One electron on the bare nuclei of C₃H₅N (SMILES C=C=CN)

The 9 nuclei of C₃H₅N are fixed by this idealized Z-matrix, in bohr and degrees:
C1
C2 C1 2.45
C3 C2 2.45 C1 180
N4 C3 2.6 C2 120
H5 C1 2.05 C2 121 N4 −115
H6 C1 2.05 C2 120 H5 180
H7 C3 2.05 C2 123 N4 −175
H8 N4 1.9 C3 114 C2 155
H9 N4 1.9 C3 113 C2 25
One nonrelativistic electron in ℝ³ has H = −½Δ − Σ Zᵢ/rᵢ in atomic units. We enclose the deepest levels of this ion, C₃H₅N²⁹⁺.

Bounds are rounded outwards (lower ones down, upper ones up). Percentages come from the printed numbers.

Near a nucleus Z, the other 8 attract by Φ + U₁ + U₂ + …, where the multipole Uₗ has the angular mean square (Mₗrˡ)²/(2l+1), so M₁ is the field. Its 1s level should be near e = −Z²/2 − Φ. Distances are shown rounded, but all sums use them unrounded.
C1: Φ = 6/2.45 + 6/4.9 + 7/6.60 + 2×1/2.05 + 1/6.26 + 1/8.26 + 1/6.42 ≈ 6.147, so e ≈ −24.147. The fields, 1.0 from C2, 0.25 from C3, 0.24 from H5, 0.24 from H6 and 4 more, combine to M₁ = 1.22; M₂ = 0.483 and M₃ = 0.244.
C2: Φ = 2×6/2.45 + 7/4.37 + 1/3.92 + 1/3.90 + 1/3.96 + 1/5.94 + 1/4.66 ≈ 7.645, so e ≈ −25.645. The fields, 1.0 from C1, 1.0 from C3, 0.37 from N4, 0.066 from H6 and 4 more, combine to M₁ = 0.371; M₂ = 0.908 and M₃ = 0.020.
C3: Φ = 6/4.9 + 6/2.45 + 7/2.6 + 1/6.21 + 1/6.19 + 1/2.05 + 1/3.79 + 1/3.77 ≈ 7.705, so e ≈ −25.705. The fields, 1.0 from N4, 1.0 from C2, 0.25 from C1, 0.24 from H7 and 4 more, combine to M₁ = 0.999; M₂ = 0.582 and M₃ = 0.316.
N4: Φ = 6/6.60 + 6/4.37 + 6/2.6 + 1/8.01 + 1/7.55 + 1/3.97 + 2×1/1.9 ≈ 6.151, so e ≈ −30.651. The fields, 0.89 from C3, 0.31 from C2, 0.28 from H8, 0.28 from H9 and 4 more, combine to M₁ = 1.17; M₂ = 0.383 and M₃ = 0.232.

Cutting space into disjoint balls and their exterior, with Neumann conditions, lowers every level. For a nucleus alone in a ball of radius d, the slopes of hydrogen's regular s and p solutions at Zd give floors, in units of Z²: N (d = 0.8) has its first two levels above −0.503×49 and −0.181×49; C (d = 0.9) has its first two levels above −0.504×36 and −0.183×36; H (d = 0.6) has no level under −2.557. In C3's ball the others attract by at most Σ Z/(distance − 0.9) ≈ 6/4 + 6/1.55 + 7/1.7 + 1/5.31 + 1/5.29 + 1/1.15 + 1/2.89 + 1/2.87, which rounds up to 11.5. The exterior's potential is harmonic, so it is lowest on some ball's surface. For each ball, here are that attraction, the floors under its first two levels, and the floor under the potential on its surface.
ball | others | first | second | surface
C1 | 8.9 | −27.1 | −15.5 | −15.6
C2 | 11.3 | −29.5 | −17.9 | −18.0
C3 | 11.5 | −29.7 | −18.1 | −18.2
N4 | 8.5 | −33.2 | −17.4 | −17.3
H9 (the worst H) | 10.7 | −13.3 | – | −12.4
So at most 4 levels lie under ρ = −18.2, set by C3's surface, and the ground energy is at least −33.2, against −450 for the united atom.

With that count, Temple's lower bound lies about σ²/(−18.2 − e) under the energy of a trial function with variance σ². A plain 1s has σ² ≈ M₁²/Z² + 9M₂²/2Z⁴ + 45M₃²/Z⁶. The factor 1 + Σ Uₗ(1/(lZ²) + r/((l+1)Z)), over l ≤ L, cancels those multipoles and gains about 9M₁²/4Z⁴ + 15M₂²/2Z⁶ + 525M₃²/8Z⁸.
C1: σ² ≈ 1.22²/36 + 0.483²/288 + 0.244²/1037 ≈ 0.042, and with every remainder bounded it is at most 0.043, costing 0.043/5.95 = 0.0072. Polarizing gains 0.0026 + 3.8×10⁻⁵ + 2.3×10⁻⁶, and leaves σ² ≤ 0.0013, 0.00018, 9.0×10⁻⁵ for L = 1, 2, 3.
C2: σ² ≈ 0.371²/36 + 0.908²/288 + 0.020²/1037 ≈ 0.0067, and with every remainder bounded it is at most 0.0069, costing 0.0069/7.45 = 0.00093. Polarizing gains 0.00024 + 0.00013 + 1.6×10⁻⁸, and leaves σ² ≤ 0.0030, 2.7×10⁻⁵, 2.6×10⁻⁵ for L = 1, 2, 3.
C3: σ² ≈ 0.999²/36 + 0.582²/288 + 0.316²/1037 ≈ 0.029, and with every remainder bounded it is at most 0.030, costing 0.030/7.51 = 0.0040. Polarizing gains 0.0017 + 5.4×10⁻⁵ + 3.9×10⁻⁶, and leaves σ² ≤ 0.0015, 0.00018, 4.5×10⁻⁵ for L = 1, 2, 3.
N4: σ² ≈ 1.17²/49 + 0.383²/534 + 0.232²/2614 ≈ 0.028, and with every remainder bounded it is at most 0.029, costing 0.029/12.5 = 0.0023. Polarizing gains 0.0013 + 9.4×10⁻⁶ + 6.1×10⁻⁷, and leaves σ² ≤ 0.00039, 4.5×10⁻⁵, 1.9×10⁻⁵ for L = 1, 2, 3.

Lehmann's method treats the 4 functions together: if (H−λ)(H−ρ) is negative on the span of m of them, m levels lie between λ and ρ. Terms between sites are bounded by Cauchy–Schwarz. This and Ritz's upper bounds take 0.4 s of interval arithmetic. The table has each level's enclosure without polarization, its widths before rounding as L grows, and the best enclosure.
level | near | L=0 | widths at L=1, 2, 3 | best | width/Φ
1 | N4 | [−30.6530, −30.6507] | 3×10⁻⁵, 3×10⁻⁶, 1×10⁻⁶ | [−30.652008, −30.652006] | 3×10⁻⁵%
2 | C3 | [−25.7090, −25.7050] | 0.0002, 5×10⁻⁵, 4×10⁻⁵ | [−25.70685, −25.70680] | 0.0006%
3 | C2 | [−25.64599, −25.64502] | 0.0004, 3×10⁻⁵, 3×10⁻⁵ | [−25.64545, −25.64541] | 0.0005%
4 | C1 | [−24.1542, −24.1469] | 0.0002, 3×10⁻⁵, 2×10⁻⁵ | [−24.14965, −24.14963] | 0.0003%

The C levels spread over at least 1.55, from C3 up to C1. To more digits C1's e is in [−24.1469888, −24.1469887], so level 4 lies between 0.00264 and 0.00267 below it. The balls' −33.2 was 8.3% too low.